The 2pπ level of NC¹²⁺ at R = 1.2 bohr

An electron in ℝ³ has H = −½Δ − 7/r_A − 6/r_B in atomic units, with A and B fixed 1.2 apart. In ξ = (r_A+r_B)/1.2 and η = (r_B−r_A)/1.2, 2pπ has axial angular momentum m = 1, no node in ξ and no node in η. We enclose the 2pπ eigenvalue E.

Bounds are rounded outwards (lower ones down, upper ones up). Gaps and percentages come from the printed numbers, unless stated otherwise.

At R = 0 the level is the 2p state of charge 13, at −169/8. At large R, 2pπ becomes A's n = 2 parabolic state with n₁ = 0, n₂ = 0, at −49/8.

With E = −(25/18)p², 2r_Ar_B(H−E) splits into
X = −∂(ξ²−1)∂ + 1/(ξ²−1) + p²(ξ²−1) − 15.6ξ on ξ > 1 and Y = −∂(1−η²)∂ + 1/(1−η²) + p²(1−η²) − 1.2η on |η| < 1.
Let α be X's lowest eigenvalue, and β Y's lowest. Both grow with p, and they cancel at the p of 2pπ. So any p and λ with α ≥ λ ≥ −β prove E ≥ −(25/18)p², and the reverse inequalities prove the reverse.

For a lower bound take p = 2.85 and λ = −7.9, and put ν = 15.6/2p = 52/19 and x = 5.7(ξ−1). Expand in Laguerre functions, f = √x e^(−x/2) Σ cₖLₖ⁽¹⁾(x), whose squared norms go as the binomials C(k+1,1). X is the diagonal 11.4(k+1) − ν(ν−1) − 15.6, plus D†D with D = x d/dx + x/2 − 33/19, minus 2.85/(x+11.4). D†D is a sum of squares that link neighbouring k. The last term is −1/4 plus more squares, since f²x/(x+11.4) is the minimum of (f−d)² + xd²/11.4 over a second series d with coefficients dₖ. Dropping the squares that reach k ≥ 2 can only lower X + 7.9. It leaves a diagonal tail ≥ 21.4 and this form, exact in the proof and rounded here:
−1.303c₀² + 20.19c₁² + (1.237c₀ + 2c₁)² + 0.25(c₀ − d₀)² + 0.5(c₁ − d₁)² + 0.04386(d₀ − d₁)².
Gaussian elimination, here and below on the exact form, gives the pivots 0.294 (d₀), 0.264 (c₀), 0.532 (d₁), 1.44 (c₁). Each negative one counts an eigenvalue under λ, and with no negative pivot, α ≥ −7.9.

On series Σ (2l+1)uₗPₗ⁽¹⁾(η) of associated Legendre functions, Y − 7.9 has the form Σ C(l+1,2)[(2l+1)(l²+l−9.1)uₗ² + 1.2(l+2)(uₗ−uₗ₊₁)² + 8.1225(l+2)(l+3)(uₗ−uₗ₊₂)²/(2l+3)]. Dropping the squares that reach l ≥ 7 leaves a tail ≥ 46.9 and this symmetric 6×6 band matrix:
l | diagonal | to l+1 | to l+2 | pivot
1 | 1.794 | −3.6 | −19.49 | 1.79
2 | 41.12 | −14.4 | −69.62 | 33.9
3 | 354.1 | −36 | −162.5 | 57.8
4 | 1469 | −72 | −310.1 | 958
5 | 3809 | −126 | – | 3110
6 | 9418 | – | – | 9292
With no negative pivot, β ≥ 7.9 and E ≥ −(25/18)(2.85)² ≥ −11.282.

For an upper bound keep every square, but set the coefficients with k ≥ 2 or l ≥ 7 to zero, which can only raise α and β. At p = 2.84, λ = −7.93 and ν = 195/71, X + 7.93 gives
−1.357c₀² + 20.01c₁² + (1.246c₀ + 2c₁)² + 2(0.2465c₁)² + 0.25(c₀ − d₀)² + 0.5(c₁ − d₁)² + 0.04401(d₀ − d₁)² + 0.1320d₁²,
which is about −1.2 at (d₀, c₀, d₁, c₁) = (7, 9, 0, −1), so α < −7.93. Y − 7.93 gives Σ C(l+1,2)[(2l+1)(l²+l−9.13)uₗ² + 1.2(l+2)(uₗ−uₗ₊₁)² + 8.0656(l+2)(l+3)(uₗ−uₗ₊₂)²/(2l+3)], which is about −452 at (u₁, u₂, u₃, u₄, u₅, u₆) = (100, 12, 6, 1, 0, 0). So β < 7.93 and E < −11.202.

Keeping N Laguerre and L Legendre terms, and tuning p, gives these bounds on E. The spreads are the distances between the two bounds on α, and on β, at the true p.
N | L | α spread | β spread | lower | upper | gap/(−E) | time
0 | 0 | – | – | −24.2 | none | – | 6 ms
2 | 2 | 0.001 | 6 | −21.4 | −10.9 | 93% | 7 ms
2 | 4 | 0.001 | 0.3 | −11.49 | −11.22 | 2.4% | 7 ms
2 | 6 | 0.001 | 0.001 | −11.2367 | −11.2348 | 0.017% | 8 ms
3 | 8 | 6×10⁻⁶ | 1×10⁻⁶ | −11.2350475 | −11.2350420 | 4.9×10⁻⁵% | 9 ms
4 | 10 | 1×10⁻⁷ | 7×10⁻¹⁰ | −11.235043159 | −11.235043084 | 6.7×10⁻⁷% | 8 ms
The first row, with no squares, solves 4p + 7.8/p − 60.84/p² = 15.05. With long cuts but one whole group of squares omitted, the bound is −21.3 without p²(1−η²) (90% too low), −12.11 without D†D (7.8% too low), −12.03 without 1.2(1−η) (7.1% too low) and −11.267 without the differences of the dₖ (0.28% too low).

Uncertified, the eigenfunctions of X and Y for 2pπ have ⟨ξ⟩ = 1.429, ⟨ξ²⟩ = 2.129, ⟨η⟩ = 0.282 and ⟨η²⟩ = 0.323. So ⟨1/r_A⟩ = (5/3)(1.429 + 0.282)/(2.129 − 0.323) = 1.58, ⟨1/r_B⟩ = (5/3)(1.429 − 0.282)/(2.129 − 0.323) = 1.06. Their unrounded values give ⟨−½Δ⟩ = 6.17 and, by the virial theorem, dE/dR = 4.2.

Changing the number of ξ nodes from 0, cuts that reach a gap of 0.01% before rounding give:
level | ξ, η nodes | p | N | L | E
2pπ | 0, 0 | 2.8 | 3 | 6 | [−11.236, −11.235]
3pπ | 1, 0 | 2.1 | 4 | 5 | [−6.0615, −6.0612]
4pπ | 2, 0 | 1.7 | 5 | 5 | [−3.7860, −3.7859]
5pπ | 3, 0 | 1.4 | 7 | 4 | [−2.5847, −2.5844]
6pπ | 4, 0 | 1.2 | 11 | 4 | [−1.8747, −1.8746]
Written as −169/(2(n−δ)²), their midpoints have the quantum defects δ ≈ −0.742, −0.734, −0.724, −0.718 and −0.714.